A wire network of eight cells at flux 1/8 per square

· · 1 · ·
· 1 1 2 ·
3 1 4 · ·
3 · 5 5 6
3 · 7 8 ·

Equal digits mark the unit squares of one cell, and thin wires follow the cells' outlines. With f = 1/8 flux quanta per square, bound the lowest eigenvalue λ of (−i d/ds − a)², where a is the vector potential along a wire and junctions are Kirchhoff. In a superconductor, λ sets the Little–Parks shift of Tc.

Bounds are rounded outwards (lower ones down, upper ones up). Percentages come from the printed bounds.

From the picture's lower left corner, the junctions are at A(3, 4), B(1, 3), C(3, 3), D(1, 2), E(2, 2), F(3, 2), G(4, 2), H(2, 1), I(3, 1), J(4, 1), K(3, 0). A ring of length P whose flux is δ from an integer costs at least (2πδ/P)². Share out each wire's kinetic energy among rings:

cells enclosed | wires | P | flux | level | share | share×level ≥
1 | AB AC BD CE DE | 10 | 1/2 | π²/100 | 1/5 | 0.0197
2 | AC AC′ | 4 | 1/8 | π²/256 | 3/5 | 0.0231
3 | BD BD′ | 8 | 3/8 | 9π²/1024 | 2/5 | 0.0346
1, 2 | AB AC′ BD CE DE | 12 | 5/8 | π²/256 | 2/5 | 0.0154
4, 5, 6 | CE CF EH FG GJ′ HI IJ | 10 | 1/2 | π²/100 | 1/5 | 0.0197
4, 5, 8 | CE CF EH FG GJ HI IK JK | 10 | 1/2 | π²/100 | 1/5 | 0.0197
5, 6, 7 | EF EH FG GJ′ HK IJ IK | 10 | 1/2 | π²/100 | 1/5 | 0.0197
5, 7, 8 | EF EH FG GJ HK JK | 8 | 1/2 | π²/64 | 1/5 | 0.0308
1, 3, 4, 5, 7, 8 | AB AC BD′ CF DE EH FG GJ HK JK | 22 | 3/2 | π²/484 | 1/5 | 0.0040

No wire's shares may exceed 1 in all, and each wire collects share×level from every ring through it. The phase θ is for later.

wire | cells beside it | ℓ | θ = 2πf∫x dy | share used | cost per probability
AB | 1 | 5 | 0 | 4/5 | 0.0197 + 0.0154 + 0.0040 = 0.0391
AC | 1, 2 | 1 | −3π/4 | 1 | 0.0197 + 0.0231 + 0.0040 = 0.0468
AC′ | 2 | 3 | −π | 1 | 0.0231 + 0.0154 = 0.0385
BD | 1, 3 | 1 | −π/4 | 1 | 0.0197 + 0.0346 + 0.0154 = 0.0697
BD′ | 3 | 7 | π/2 | 3/5 | 0.0346 + 0.0040 = 0.0386
CE | 1, 4 | 2 | −π/2 | 1 | 0.0197 + 0.0154 + 0.0197 + 0.0197 = 0.0745
CF | 4 | 1 | −3π/4 | 3/5 | 0.0197 + 0.0197 + 0.0040 = 0.0434
DE | 1 | 1 | 0 | 4/5 | 0.0197 + 0.0154 + 0.0040 = 0.0391
EF | 4, 5 | 1 | 0 | 2/5 | 0.0197 + 0.0308 = 0.0505
EH | 5 | 1 | −π/2 | 1 | 0.0197 + 0.0197 + 0.0197 + 0.0308 + 0.0040 = 0.0939
FG | 5 | 1 | 0 | 1 | 0.0197 + 0.0197 + 0.0197 + 0.0308 + 0.0040 = 0.0939
GJ | 5, 6 | 1 | −π | 3/5 | 0.0197 + 0.0308 + 0.0040 = 0.0545
GJ′ | 6 | 3 | −5π/4 | 2/5 | 0.0197 + 0.0197 = 0.0394
HI | 5, 7 | 1 | 0 | 2/5 | 0.0197 + 0.0197 = 0.0394
HK | 7 | 2 | −π/2 | 3/5 | 0.0197 + 0.0308 + 0.0040 = 0.0545
IJ | 5, 8 | 1 | 0 | 2/5 | 0.0197 + 0.0197 = 0.0394
IK | 7, 8 | 1 | −3π/4 | 2/5 | 0.0197 + 0.0197 = 0.0394
JK | 8 | 2 | −π | 3/5 | 0.0197 + 0.0308 + 0.0040 = 0.0545

The cheapest wire bounds the whole, so λ ≥ 0.0385, set by AC′. From above, London's trial state has constant modulus. If its phase winds (1, 0, 0, 0, 0, 0, 0, 0) times around the cells, its loop currents 2πj obey Kirchhoff's equations, with lengths as resistances and winding − flux as the source:

10j₁ − j₂ − j₃ − 2j₄ = 1 − 1/2
−j₁ + 4j₂ = −1/8
−j₁ + 8j₃ = −3/8
−2j₁ + 4j₄ − j₅ = −1/8
−j₄ + 6j₅ − j₆ − j₇ − j₈ = −1/4
−j₅ + 4j₆ = −1/8
−j₅ + 4j₇ − j₈ = −1/8
−j₅ − j₇ + 4j₈ = −1/8

Thus j ≈ (0.037142, −0.021965, −0.042232, −0.032193, −0.078054, −0.050764, −0.067685, −0.067685), and Σj×(right side) ≈ 0.08396. Times 4π², over the total length 35, this gives λ ≤ 0.09471. The windings (0, 0, 0, 0, 0, 0, 0, 0) give the next-lowest value, 0.1425.

Solving on each wire gives an exact count. The levels below k² number Σ⌊kℓ/π⌋ plus the negative pivots of the Hermitian matrix with diagonal Σ cot kℓ and off-diagonals −Σexp(iθ)/sin kℓ.

Here every kℓ is below π, so only the pivots count.

k | pivots, A to K | count
0.2932 | 4.24, 2.66, 3.82, 2.87, 7.43, 3.84, 4.34, 4.64, 7.36, 1.97, 0.0072 | 0
0.2933 | 4.24, 2.65, 3.82, 2.87, 7.43, 3.84, 4.33, 4.63, 7.35, 1.96, −0.017 | 1

The count gives 0.085966 ≤ λ ≤ 0.086025. The rings reach 45% of that upper bound, and London's exceeds it by 10%.

The three methods at this and other fields:

flux f | rings' bound, best shares | λ | London's bound | windings
1/20 | 0.0138 | 0.0225 to 0.0226 | 0.0228 | (0, 0, 0, 0, 0, 0, 0, 0)
1/10 | 0.0350 | 0.0752 to 0.0753 | 0.0793 | (1, 0, 0, 0, 0, 0, 0, 0)
1/8 | 0.0385 | 0.085966 to 0.086025 | 0.0948 | (1, 0, 0, 0, 0, 0, 0, 0)
1/5 | 0.0289 | 0.0874 to 0.0875 | 0.121 | (1, 0, 1, 0, 1, 0, 0, 0)
3/10 | 0.0205 | 0.0583 to 0.0584 | 0.168 | (1, 0, 1, 0, 1, 0, 0, 0)
2/5 | 0.0232 | 0.0704 to 0.0705 | 0.264 | (2, 0, 1, 0, 1, 0, 0, 1)
1/2 | 0.0742 | 0.132 to 0.133 | 0.361 | (2, 0, 1, 1, 1, 0, 0, 1)